Lowest level of a quantum-well structure with 200 meV barriers

In this cross-section the outer rectangles reach to infinity. The inner columns are 8, 5 and 3 nm wide, and the inner rows, from the top, 3, 8 and 4 nm high.

  1   [2]   3    4    5
  6   [7]   8   [9] [10]
[11] [12] [13] [14]  15
 16  [17] [18]  19   20
 21  [22]  23   24   25

Brackets mark the well material, with V = 0 and effective mass m = 0.1. Elsewhere V = 200 meV and m = 0.1. Bound the lowest level E of −∇·c∇ + V in the plane, where c = (38.1/m) meV·nm², and its binding energy below the continuum of the quantum wells. Then bound the probabilities of some well-occupied rectangles.

Bounds, including those on the binding energy and probabilities, are rounded outwards (lower ones down, upper ones up). Gaps, binding energies and the probabilities' ranges come from the printed bounds.

In meV and nm, c = 381.0 throughout. Motion along any one column or row costs at least that line's one-dimensional lowest level ε.

line | well widths | ε ≥
column 1, 6, 11, 16, 21 | 8 nm | 32
column 2, 7, 12, 17, 22 | unbounded | 0
column 3, 8, 13, 18, 23 | 12 nm | 17.1
column 4, 9, 14, 19, 24 | 11 nm | 19.7
column 5, 10, 15, 20, 25 | 3 nm | 101.9
row 1, 2, 3, 4, 5 | 8 nm | 32
row 6, 7, 8, 9, 10 | 8 nm and unbounded | 0
row 11, 12, 13, 14, 15 | unbounded | 0
row 16, 17, 18, 19, 20 | 13 nm | 15
row 21, 22, 23, 24, 25 | 8 nm | 32

The outermost lines put the continuum's edge between 32.0016 and 32.0017. With ε as the potential along the other axis, and c throughout, the adiabatic bound is E ≥ 13.2 by columns and 9.7 by rows. Hard walls around a 13×12 nm rectangle give E ≤ 381.0×313π²/24336 ≤ 48.4, too high to show binding.

Hersch's method gives each shared border its own number p, and adds p∫ψ² over that border to the energy on one side and −p∫ψ² on the other, which changes nothing in total. Each rectangle then separates into intervals with these Robin coefficients at their ends (c∂ψ/∂n + pψ = 0), and E is at least the lowest rectangle's level. The table gives each interval's two coefficients and its ground state, with rounded constants and coordinates measured within the rectangle, and adds up the exact levels, each rounded down.

rectangle | x ends: ground state | y ends: ground state | level ≥
1 | (open, −252): exp(0.661x) | (−74, open): exp(−0.194y) | 200 − 166.7 − 14.4 = 18.9
2 | (252, 248): sin(0.289x + 0.41) | (−70, open): exp(−0.184y) | 31.8 − 12.9 = 18.9
3 | (−248, −62): cosh(0.654(5−x) − 0.25) | (−78, open): exp(−0.205y) | 200 − 163.0 − 16.0 = 21.0
4 | (62, 60): cos(0.314x − 0.48) | (−288, open): exp(−0.756y) | 200 + 37.6 − 217.8 = 19.8
5 | (−60, open): exp(−0.157x) | (−254, open): exp(−0.667y) | 200 − 9.5 − 169.4 = 21.1
6 | (open, −158): exp(0.415x) | (−202, 74): cosh(0.549(3−y) + 0.37) | 200 − 65.6 − 115.0 = 19.4
7 | (158, 166): sin(0.257(8−x) + 0.53) | (−58, 70): sinh(0.130(3−y) + 0.88) | 25.1 − 6.5 = 18.6
8 | (−166, −72): cosh(0.458(5−x) − 0.44) | (−188, 78): cosh(0.513(3−y) + 0.42) | 200 − 79.9 − 100.4 = 19.7
9 | (72, 116): cos(0.379x − 0.46) | (−134, 288): sinh(0.308(3−y) + 0.43) | 54.8 − 36.2 = 18.6
10 | (−116, open): exp(−0.304x) | (12, 254): sin(0.379(3−y) + 0.52) | −35.4 + 54.7 = 19.3
11 | (open, −60): exp(0.157x) | (192, 202): sin(0.272(8−y) + 0.47) | −9.5 + 28.1 = 18.6
12 | (60, 32): cos(0.159x − 0.78) | (30, 58): cos(0.155y − 0.47) | 9.5 + 9.2 = 18.7
13 | (−32, 90): sin(0.0918(5−x) + 0.37) | (38, 188): sin(0.204(8−y) + 0.39) | 3.2 + 15.8 = 19.0
14 | (−90, 266): sinh(0.0866(3−x) + 0.12) | (132, 134): cos(0.241y − 0.96) | −2.9 + 22.2 = 19.3
15 | (−266, open): exp(−0.698x) | (126, −12): sin(0.121y + 0.35) | 200 − 185.8 + 5.5 = 19.7
16 | (open, −174): exp(0.457x) | (32, −192): cosh(0.516y + 0.16) | 200 − 79.5 − 101.4 = 19.1
17 | (174, 42): sin(0.205x + 0.42) | (64, −30): sin(0.0901y + 0.49) | 16.0 + 3.0 = 19.0
18 | (−42, 228): sin(0.131(5−x) + 0.22) | (190, −38): sin(0.180y + 0.35) | 6.5 + 12.2 = 18.7
19 | (−228, 230): sinh(0.598(3−x) + 2.7) | (214, −132): sinh(0.335y + 0.69) | 200 − 136.4 − 42.7 = 20.9
20 | (−230, open): exp(−0.604x) | (154, −126): sinh(0.325y + 1.1) | 200 − 138.9 − 40.4 = 20.7
21 | (open, −260): exp(0.682x) | (open, −32): exp(0.0840y) | 200 − 177.5 − 2.7 = 19.8
22 | (260, 180): sin(0.278x + 0.39) | (open, −64): exp(0.168y) | 29.4 − 10.8 = 18.6
23 | (−180, 156): cosh(0.473(5−x) + 1.3) | (open, −190): exp(0.499y) | 200 − 85.3 − 94.8 = 19.9
24 | (−156, 212): sinh(0.397(3−x) + 0.89) | (open, −214): exp(0.562y) | 200 − 60.1 − 120.2 = 19.7
25 | (−212, open): exp(−0.556x) | (open, −154): exp(0.404y) | 200 − 118.0 − 62.3 = 19.7

Hence E ≥ 18.6, set by rectangles 7, 9, 11 and 22. Subdividing tightens this. Each row below uses the optimal p on its grid for the lower bound, and Rayleigh–Ritz with piecewise biquadratic functions for the upper one. Those end in exponential tails.

parts per inner side | per open side | numbers p | lower | upper | gap/binding | time
1 | 1 | 40 | 18.88 | 20.71 | 15% | 9 ms
2 | 2 | 180 | 19.29 | 19.70 | 3.3% | 20 ms
4 | 4 | 760 | 19.50 | 19.62 | 0.97% | 80 ms
8 | 8 | 3120 | 19.581 | 19.611 | 0.24% | 0.4 s
16 | 17 | 13284 | 19.6024 | 19.6097 | 0.059% | 2.6 s

It binds by 12.3919 to 12.3993 meV (the table divides by the first), where the adiabatic bound allows 18.9 and the certificate 13.5.

Add a potential ±v where the ground state has probability P. As a trial state it gives E(±v) ≤ E ± vP, so with E ≤ 19.6097, Hersch's lower bounds on E(+v) and E(−v) confine P.

place | v | E(+v) ≥ | E(−v) ≥ | proved range of P | best trial state
12 | 2 | 20.4289 | 18.7050 | 40.9% to 45.3% | 43.2%
13 | 2 | 19.8491 | 19.2966 | 11.9% to 15.7% | 13.8%
17 | 2 | 19.8361 | 19.3136 | 11.3% to 14.9% | 13.1%
11 | 2 | 19.7479 | 19.3945 | 6.9% to 10.8% | 8.8%
the barrier | 5 | 19.6836 | 19.4766 | 1.4% to 2.7% | 2.1%